The best constant in an uncertainty relation for ⟨r⁶⟩

(a) For a particle in three dimensions and ħ = 1, let K be the infimum of ⟨p²⟩⟨r⁶⟩^(1/3) over states with angular momentum ℓ = 1. Enclose K, and compare it with Heisenberg's 25/4 for ⟨p²⟩⟨r²⟩.
(b) For a particle in three dimensions and ħ = 1, let K be the infimum of ⟨p²⟩⟨r⁶⟩^(1/3) over states with angular momentum ℓ = 2. Enclose K, and compare it with Heisenberg's 49/4 for ⟨p²⟩⟨r²⟩.
(c) For a particle in three dimensions and ħ = 1, let K be the infimum of ⟨p²⟩⟨r⁶⟩^(1/3) over states with angular momentum ℓ = 3. Enclose K, and compare it with Heisenberg's 81/4 for ⟨p²⟩⟨r²⟩.

Bounds are rounded outwards (lower ones down, upper ones up). Gaps and percentages come from the rounded numbers as printed.

(a) Dilating a state turns ⟨p²⟩ + ⟨r⁶⟩ into ⟨p²⟩/s² + s⁶⟨r⁶⟩. Minimizing over dilations shows that for H = p² + V, with V = r⁶, the lowest energy E₀ with angular momentum ℓ = 1 satisfies K = (3·2^(1/3)/8)E₀^(4/3). Writing ψ = rYf(r), with Y a spherical harmonic, makes f a radial function in 5 dimensions, with ∇²f = f″ + 4f′/r and weight r⁴.

For real W(r), integrating ‖f′ + Wf‖² by parts gives H = A†A + U, with A = d/dr + W and U = V + div W − W², where div W = W′ + 4W/r (it is enough to treat f that vanish near r = 0). As A†A ≥ 0, E₀ ≥ inf U, and a number lies under U if the difference can be written with no negative term.

With W = ar, U = r⁶ − a²r² + 5a, and inf U is largest near a = 2.08. For W = 2r,
  div W = 10 and W² = 4r²
  U = r⁶ − 4r² + 10
  U − 55/8 = r⁶ − 4r² + 25/8 = r²(r² − 1)² + 2(r² − 5/4)² ≥ 0
so E₀ ≥ 55/8 > 6.87. Hence K ≥ (3·2^(1/3)/8)(55/8)^(4/3) > 6.17.

Upper bound. The mean energy of any trial state is at least E₀. The state f = e^(−ar²/2) has ⟨rⁿ⁺²⟩/⟨rⁿ⟩ = (n + 5)/(2a), and kinetic energy 5a/2. So ⟨H⟩ = 5a/2 + 315/(8a³), which has a minimum near a = 2.62, and a = 5/2 gives E₀ ≤ 25/4 + 63/25 = 877/100 = 8.77.

A more flexible state does better. Take f = (1 + 3r²/2)φ with φ = e^(−7r²/4), so that f′/φ = −21r³/4 − r/2. Averaging over the normalized φ², ⟨rⁿ⁺²⟩/⟨rⁿ⟩ = (n + 5)/7, so ⟨r²⟩ = 5/7, ⟨r⁴⟩ = 5/7, ⟨r⁶⟩ = 45/49, ⟨r⁸⟩ = 495/343 and ⟨r¹⁰⟩ = 6435/2401. Then
  norm = ⟨9r⁴/4 + 3r² + 1⟩ = 45/28 + 15/7 + 1 = 19/4
  kinetic = ⟨441r⁶/16 + 21r⁴/4 + r²/4⟩ = 405/16 + 15/4 + 5/28 = 3275/112
  potential = ⟨9r¹⁰/4 + 3r⁸ + r⁶⟩ = 57915/9604 + 1485/343 + 45/49 = 108315/9604
and E₀ ≤ (3275/112 + 108315/9604)/(19/4) < 8.531. The same formula turns these into K ≤ (3·2^(1/3)/8)(8.770)^(4/3) < 8.55 and K ≤ (3·2^(1/3)/8)(8.531)^(4/3) < 8.24.

Power means grow with the power, so Heisenberg's relation gives K ≥ 25/4 = 6.25, which beats completing the square here.

So 6.25 ≤ K ≤ 8.24, a gap of 24% of K itself. Numerically (uncertified) K ≈ 8.152. On the same scale the lower bounds 6.17 and 6.25 miss it by 24% and 23%, and the upper bounds 8.55 and 8.24 by 4.9% and 1.1%.

(b) Minimizing over dilations shows that for H = p² + V, with V = r⁶, the lowest energy E₀ with angular momentum ℓ = 2 satisfies K = (3·2^(1/3)/8)E₀^(4/3). Writing ψ = r²Yf(r), with Y a spherical harmonic, makes f a radial function in 7 dimensions, with ∇²f = f″ + 6f′/r and weight r⁶.

For real W(r), integrating ‖f′ + Wf‖² by parts gives H = A†A + U, with A = d/dr + W and U = V + div W − W², where div W = W′ + 6W/r (it is enough to treat f that vanish near r = 0).

With W = ar, U = r⁶ − a²r² + 7a, and inf U is largest near a = 2.46. For W = 5r/2,
  div W = 35/2 and W² = 25r²/4
  U = r⁶ − 25r²/4 + 35/2
  U − 57/5 = r⁶ − 25r²/4 + 61/10 = r²(r² − 3/2)² + 3(r² − 17/12)² + 19/240 ≥ 0
so E₀ ≥ 57/5 = 11.4. Hence K ≥ (3·2^(1/3)/8)(57/5)^(4/3) > 12.12.

Upper bound. The state f = e^(−ar²/2) has ⟨rⁿ⁺²⟩/⟨rⁿ⟩ = (n + 7)/(2a), and kinetic energy 7a/2. So ⟨H⟩ = 7a/2 + 693/(8a³), which has a minimum near a = 2.94, and a = 3 gives E₀ ≤ 21/2 + 77/24 = 329/24 < 13.709.

A more flexible state does better. Take f = (1 + 8r²/3)φ with φ = e^(−2r²), so that f′/φ = 4r/3 − 32r³/3. Averaging over the normalized φ², ⟨rⁿ⁺²⟩/⟨rⁿ⟩ = (n + 7)/8, so ⟨r²⟩ = 7/8, ⟨r⁴⟩ = 63/64, ⟨r⁶⟩ = 693/512, ⟨r⁸⟩ = 9009/4096 and ⟨r¹⁰⟩ = 135135/32768. Then
  norm = ⟨64r⁴/9 + 16r²/3 + 1⟩ = 7 + 14/3 + 1 = 38/3
  kinetic = ⟨1024r⁶/9 − 256r⁴/9 + 16r²/9⟩ = 154 − 28 + 14/9 = 1148/9
  potential = ⟨64r¹⁰/9 + 16r⁸/3 + r⁶⟩ = 15015/512 + 3003/256 + 693/512 = 10857/256
and E₀ ≤ (1148/9 + 10857/256)/(38/3) < 13.419. The same formula turns these into K ≤ (3·2^(1/3)/8)(13.709)^(4/3) < 15.51 and K ≤ (3·2^(1/3)/8)(13.419)^(4/3) < 15.07.

Power means grow with the power, so Heisenberg's relation gives K ≥ 49/4 = 12.25, which beats completing the square here.

So 12.25 ≤ K ≤ 15.07, a gap of 19% of K itself. Numerically (uncertified) K ≈ 14.969. On the same scale the lower bounds 12.12 and 12.25 miss it by 19% and 18%, and the upper bounds 15.51 and 15.07 by 3.6% and 0.67%.

(c) Minimizing over dilations shows that for H = p² + V, with V = r⁶, the lowest energy E₀ with angular momentum ℓ = 3 satisfies K = (3·2^(1/3)/8)E₀^(4/3). Writing ψ = r³Yf(r), with Y a spherical harmonic, makes f a radial function in 9 dimensions, with ∇²f = f″ + 8f′/r and weight r⁸.

For real W(r), integrating ‖f′ + Wf‖² by parts gives H = A†A + U, with A = d/dr + W and U = V + div W − W², where div W = W′ + 8W/r (it is enough to treat f that vanish near r = 0).

With W = ar, U = r⁶ − a²r² + 9a, and inf U is largest near a = 2.79. For W = 3r,
  div W = 27 and W² = 9r²
  U = r⁶ − 9r² + 27
  U − 83/5 = r⁶ − 9r² + 52/5 = (r² − 7/4)²(r² + 5/2) + (r² − 53/32)² + 3/5120 ≥ 0
so E₀ ≥ 83/5 = 16.6. Hence K ≥ (3·2^(1/3)/8)(83/5)^(4/3) > 20.0.

Upper bound. The state f = e^(−ar²/2) has ⟨rⁿ⁺²⟩/⟨rⁿ⟩ = (n + 9)/(2a), and kinetic energy 9a/2. So ⟨H⟩ = 9a/2 + 1287/(8a³), which has a minimum near a = 3.22, and a = 3 gives E₀ ≤ 27/2 + 143/24 = 467/24 < 19.459. The same formula turns that into K ≤ (3·2^(1/3)/8)(19.459)^(4/3) < 24.8.

Power means grow with the power, so Heisenberg's relation gives K ≥ 81/4 > 20.2, which beats completing the square here.

So 20.2 ≤ K ≤ 24.8, a gap of 19% of K itself. Numerically (uncertified) K ≈ 23.79. On the same scale the lower bounds 20.0 and 20.2 miss it by 16% and 15%, and the upper by 4.2%.